A donor with 13 nuclei, in a field

An electron spin 1/2 has H = 10 Sᶻ + Σ A S·I (model values, MHz) with 1 × ³¹P (I = 1/2, A = 24) and 12 × ²⁹Si (I = 1/2, A = 2). Bound the lowest energy E at M = Sᶻ + Σ Iᶻ = −3, 0 and 5.

Bounds are rounded outwards (lower ones down, upper ones up), and the pieces' minima and the coefficients in Hψ/ψ are rounded down. Gains and percentages come from the printed bounds.

A star of bonds has no sign problem, so by Perron–Frobenius each group's total spin K is maximal in the lowest state, K = (1/2, 6). Give each a piece A S·K + βSᶻ − μm, with m = Sᶻ + Kᶻ. These sum to H − μM if Σβ = 10 + μ, and then E ≥ μM + the sum of their minima. Their lower Breit–Rabi levels are −A/4 − μm − ½√(A²(K+½)² + 2Aβm + β²), or AK/2 ± β/2 − μm in the stretched states m = ±(K+½). With μ = 0, β = (10, 0) gives E ≥ −19.000 − 7.000 = −26 at every M.

Barta's bound is E ≥ min Hψ/ψ for any ψ > 0, with the off-diagonal elements made negative. View a group as 2K qubits with n up, and take ψ = Π zⁿ. To the diagonal energy, flip-flops add −Σ|A|z(2K − n)/2 with the electron up, and −Σ|A|n/(2z) with it down.

M = −3. The basis state Sᶻ = −1/2, Kᶻ = (1/2, −3) gives E ≤ −(10 + 24×1/2 − 2×3)/2 = −8. With μ = −0.6 the minima are:
  A = 24, β = 2.4, at m = 0: −6 − ½√(24² + 2.4²) ≥ −18.060
  A = 2, β = 7, at m = −5/2: −0.5 − 1.5 − ½√(13² − 70 + 7²) ≥ −8.083
So E ≥ −18.060 − 8.083 + 1.8 = −24.343. With z = (1.12, 0.648), Hψ/ψ is at least:
  electron up, Σn = 3: −28.216 + 25.44n₁ + 1.648n₂, least at (0, 3): −23.272
  electron down, Σn = 4: 7 − 22.715n₁ − 2.544n₂, least at (1, 3): −23.347
So E ≥ −23.347 by Barta. Diagonalizing 4 states certifies [−19.4956, −19.4955], with ⟨Kᶻ⟩ ≈ (0.07, −2.99).

M = 0. The basis state Sᶻ = −1/2, Kᶻ = (1/2, 0) gives E ≤ −(10 + 24×1/2)/2 = −11. With μ = −0.3 the minima are:
  A = 24, β = 5.7, at m = 0: −6 − ½√(24² + 5.7²) ≥ −18.334
  A = 2, β = 4, at m = −1/2: −0.5 − 0.15 − ½√(13² − 8 + 4²) ≥ −7.303
So E ≥ −18.334 − 7.303 = −25.637. With z = (1.3, 1.3), Hψ/ψ is at least:
  electron up, Σn = 6: −38.2 + 27.6n₁ + 2.3n₂, least at (0, 6): −24.4
  electron down, Σn = 7: 7 − 21.231n₁ − 1.77n₂, least at (1, 6): −24.851
So E ≥ −24.851 by Barta. Diagonalizing 4 states certifies [−20.5824, −20.5823], with ⟨Kᶻ⟩ ≈ (0.17, 0.001).

M = 5. The basis state Sᶻ = −1/2, Kᶻ = (1/2, 5) gives E ≤ −(10 + 24×1/2 + 2×5)/2 = −16. With μ = 0.4 the minima are:
  A = 24, β = 14.4, at m = 0: −6 − ½√(24² + 14.4²) ≥ −19.995
  A = 2, β = −4, at m = 11/2: −0.5 − 2.2 − ½√(13² − 88 + 4²) ≥ −7.625
So E ≥ −19.995 − 7.625 + 2 = −25.62. With z = (1.85, 6.13), Hψ/ψ is at least:
  electron up, Σn = 11: −102.76 + 34.2n₁ + 7.13n₂, least at (0, 11): −24.33
  electron down, Σn = 12: 7 − 18.487n₁ − 1.164n₂, least at (1, 11): −24.291
So E ≥ −24.33 by Barta. Diagonalizing 4 states certifies [−22.2305, −22.2304], with ⟨Kᶻ⟩ ≈ (0.32, 4.99).

Each bound's distance from the upper end of E's enclosure, relative to that end's gain below the basis state. The last two bounds optimize a log ψ that is quadratic in the n's:
M | gain | pieces | Barta | quadratic, lower | quadratic, upper
−3 | 11.4955 | 42% | 34% | −19.4956 (<0.01%) | −19.4955 (<0.01%)
0 | 9.5823 | 53% | 45% | −20.5824 (<0.01%) | −20.5823 (<0.01%)
5 | 6.2304 | 54% | 34% | −22.2305 (<0.01%) | −22.2304 (<0.01%)